Ising model on the cubic lattice of linked octahedra, with J₁, J₂, J₃ and J₄

The infinite cubic lattice of linked octahedra consists of the integer points (x, y, z) with exactly two coordinates divisible by 3, with metric R² = x² + y² + z². Each site has a spin σ = ±1, and H = Σ J σᵢσⱼ, counting each pair once, with couplings labelled by symmetry class.

class | R² | example | pairs per site
1 | 1 | (1,0,0) to (2,0,0) | 1/2
2 | 2 | (1,0,0) to (0,1,0) | 2
3 | 4 | (−1,0,0) to (1,0,0) | 1/2
4 | 5 | (2,0,0) to (0,1,0) | 4

Bound the ground-state energy per site, E₀, for (J₁, J₂, J₃, J₄) = (4, 1, 1, −1), (−3, 1, 1, 1), (8, 4, 1, 3) and (3, 1, −1, −2).

With spatial averages C = ⟨σᵢσⱼ⟩, the energy per site is E = (1/2)J₁C₁ + 2J₂C₂ + (1/2)J₃C₃ + 4J₄C₄. An inequality that holds in every state of a small cluster can be averaged over all the cluster's symmetry images. That makes it a linear constraint on these moments in any configuration, periodic or not. Below, a, b, c, … are the values on a cluster's sites, in order, and brackets give the classes of their pairs. Each step adds a constraint that the last optimum violates, and minimizes E again. The steps were picked from a wider search, with the final certificate known.

For (4, 1, 1, −1), E = 2C₁ + 2C₂ + (1/2)C₃ − 4C₄. Term by term, E ≥ −17/2 at the moments (C₁, C₂, C₃, C₄) = (−1, −1, −1, 1).
On the triangle a (2,0,0), b (0,1,0), c (0,0,1) [bc in class 2; ab, ac in 4], ⟨(b+c−a)²⟩ = 3 + 2C₂ − 4C₄ ≥ 1, as the sum is odd, so L₁ = 1 + C₂ − 2C₄ ≥ 0. It was −2 at the last optimum; now linear programming gives E ≥ −9/2 at (−1, −1, −1, 0).
On the equilateral triangle a (1,0,0), b (0,1,0), c (0,0,1) [all pairs in class 2], (a+b+c)² ≥ 1 gives L₂ = 1 + 3C₂ ≥ 0. It was −2, but (−1, −1/3, −1, 1/3) still reaches −9/2.
On (−1,0,0), (1,0,0), (0,2,0) [ab in 3; ac, bc in 4], (a+b−c)² ≥ 1 gives L₃ = 1 + C₃ − 2C₄ ≥ 0. It was −2/3; now E ≥ −25/6 at (−1, −1/3, −1/3, 1/3).
On a (0,−1,0), b (−1,0,0), c (1,0,0), d (0,1,0), e (0,0,1) [ab, ac, ae, bd, be, cd, ce, de in 2; ad, bc in 3], ⟨(a+b+c+d+e)²⟩ = 5 + 16C₂ + 4C₃ ≥ 1, so L₄ = 1 + 4C₂ + C₃ ≥ 0. It was −2/3; now E ≥ −41/10 at (−1, −1/5, −1/5, 2/5).
On (1,0,0), (2,0,0), (0,1,0) [ab in 1; ac in 2; bc in 4], (a+b−c)² ≥ 1 gives L₅ = 1 + C₁ − C₂ − C₄ ≥ 0. It was −1/5; now E ≥ −23/6 at (−1, −1/3, 1/3, 1/3).
The certificate is E + 23/6 = (4/3)L₁ + (1/2)L₄ + (4/3)L₅ + (2/3)(1 + C₁), in which no term is negative. From above, a search of periodic cells suggests σ = −1 only at (0,−1,0), (2,0,0), (0,1,0), (0,0,1), (1,0,3), (0,0,4), with periods (3,3,0), (3,0,3), (0,3,3) (12-site cell). Per cell 6 of 6, 16 of 24, 2 of 6 and 16 of 48 pairs are antiparallel, which matches the optimum, so E₀ = −23/6.
Relative to the ordering energy (a uniformly random configuration’s energy minus this one’s), 23/6, the gap went 122%, 17%, 17%, 8.7%, 7.0%, 0, and dropping one constraint reopens it to 26% (L₁), 8.7% (L₄) or 7.0% (L₅). For general couplings the multipliers are (2J₂ − 2J₃ − 4J₄)/3 on L₁, J₃/2 on L₄, (4J₃ − 4J₂ − 4J₄)/3 on L₅ and (3J₁ + 8J₂ − 8J₃ + 8J₄)/6 on (1 + C₁). Varying J₄ alone, the proof holds for −3/2 ≤ J₄ ≤ 0. Above 0 the structure is beaten by σ = −1 only where x + y − z ≡ 2 mod 3 (6-site cell), with moments (−1, 0, −1, 0).

For (−3, 1, 1, 1), E = −(3/2)C₁ + 2C₂ + (1/2)C₃ + 4C₄. With L₁ to L₅, E ≥ −6 at (1, −1/3, 1/3, −1).
On the sites of L₁, (a+b+c)² ≥ 1 gives L₆ = 1 + C₂ + 2C₄ ≥ 0. It was −4/3; now E ≥ −4 at (1, 0, −1, −1/2).
On the sites of L₃, (a+b+c)² ≥ 1 gives L₇ = 1 + C₃ + 2C₄ ≥ 0. It was −1; now E ≥ −18/5 at (1, −1/5, −1/5, −2/5).
On the sites of L₅, (b+c−a)² ≥ 1 gives L₈ = 1 − C₁ − C₂ + C₄ ≥ 0. It was −1/5; now E ≥ −10/3 at (1, −1/3, 1/3, −1/3).
The certificate is E + 10/3 = (1/2)L₄ + (4/3)L₆ + (4/3)L₈ + (1/6)(1 − C₁). Take σ = −1 only at (0,0,−1), (1,0,0), (2,0,0), (0,0,1), (0,0,2), (0,0,4), with periods (3,3,0), (3,0,3), (0,3,3) (12-site cell). Per cell 0 of 6, 16 of 24, 2 of 6 and 32 of 48 pairs are antiparallel, which matches the optimum, so E₀ = −10/3.
Relative to the ordering energy, 10/3, the gap went 80%, 20%, 8.0%, 0, and dropping one constraint reopens it to 10% (L₄), 40% (L₆) or 8.0% (L₈). The simpler choice of σ = −1 only where z ≡ 1, 2 mod 3 (6-site cell) has moments (1, −1/3, 1, −1/3), so the certificate's nonzero term is L₄ = 2/3, and it lies (1/2)·(2/3) = 1/3 above the lower bound.

For (8, 4, 1, 3), E = 4C₁ + 8C₂ + (1/2)C₃ + 12C₄. With L₁ to L₈, E ≥ −21/2 at (−1, −1/3, 1/3, −1/3).
On the sites of L₅, (a+b+c)² ≥ 1 gives L₉ = 1 + C₁ + C₂ + C₄ ≥ 0. It was −2/3; now E ≥ −81/10 at (−2/5, −1/5, −1/5, −2/5).
On a (0,−1,0), b (1,0,0), c (2,0,0), d (0,1,0), e (0,0,1) [bc in 1; ab, ae, bd, be, de in 2; ad in 3; ac, cd, ce in 4], ⟨(a+b+c+d+e)²⟩ = 5 + 2C₁ + 10C₂ + 2C₃ + 6C₄ ≥ 1, so L₁₀ = 2 + C₁ + 5C₂ + C₃ + 3C₄ ≥ 0. It was −4/5; now E ≥ −8 at (−1/2, 0, 0, −1/2).
On a (0,0,−1), b (0,−1,0), c (1,0,0), d (2,0,0), e (0,1,0), f (0,0,1) [cd in 1; ab, ac, ae, bc, bf, ce, cf, ef in 2; af, be in 3; ad, bd, de, df in 4], ⟨(a+b+c+2d+e+f)²⟩ = 9 + 4C₁ + 16C₂ + 4C₃ + 16C₄ ≥ 1, so L₁₁ = 2 + C₁ + 4C₂ + C₃ + 4C₄ ≥ 0. It was −1/2; now E ≥ −79/10 at (−3/5, 1/5, 1/5, −3/5).
On a (0,0,−1), b (0,−1,0), c (−1,0,0), d (1,0,0), e (2,0,0), f (0,1,0), g (0,2,0), k (0,0,1), add these lines, whose means follow the arrows:
  5(de + fg) → 10C₁
  4df + 3(ad + af + dk + fk) + 2(ab + ac + bc + bd + bk + cf + ck) → 30C₂
  2(ak + bf + cd) → 6C₃
  6(be + cg) + 5(dg + ef) + 4(ae + ag + ek + gk) → 38C₄
Over 2⁸ states the least sum is −20, so L₁₂ = 10 + 5C₁ + 15C₂ + 3C₃ + 19C₄ ≥ 0. It was −4/5; now E ≥ −47/6 at (−2/3, 1/3, 1/3, −2/3).
The certificate is E + 47/6 = (19/6)L₆ + (1/4)L₇ + (43/12)L₉ + (1/12)L₁₂. Take σ = −1 only where 2x + 2y + 3z ≡ 0, 1, 2, 3, 5, 10 mod 12 (24-site cell). Per cell 10 of 12, 16 of 48, 4 of 12 and 80 of 96 pairs are antiparallel, which matches the optimum, so E₀ = −47/6.
Relative to the ordering energy, 47/6, the gap went 34%, 3.4%, 2.1%, 0.85%, 0, and dropping one constraint reopens it to 16% (L₆), 4.3% (L₇), 14% (L₉) or 0.85% (L₁₂). As C₁ = −2/3 − (1/6)L₆ + (1/4)L₇ + (17/12)L₉ − (1/12)L₁₂, any configuration within ε of E₀ has −2/3 − ε ≤ C₁ ≤ −2/3 + ε.

For (3, 1, −1, −2), E = (3/2)C₁ + 2C₂ − (1/2)C₃ − 8C₄. With L₁ to L₁₂, E ≥ −16/3 at (−1, −1/3, 1, 1/3).
The certificate is E + 16/3 = (10/3)L₁ + (4/3)L₅ + (1/6)(1 + C₁) + (1/2)(1 − C₃). Take σ = −1 only where x + y + 3z ≡ 0, 1, 5 mod 6 (12-site cell). Per cell 6 of 6, 16 of 24, 0 of 6 and 16 of 48 pairs are antiparallel, which matches the optimum, so E₀ = −16/3.
Relative to the ordering energy, 16/3, dropping one constraint reopens the gap to 81% (L₁) or 50% (L₅). As C₄ = 1/3 − (1/3)L₁ − (1/3)L₅ + (1/3)(1 + C₁), any configuration within ε of E₀ has 1/3 − (1/4)ε ≤ C₄ ≤ 1/3 + 2ε.

The searches whose results were kept took 0.6 s.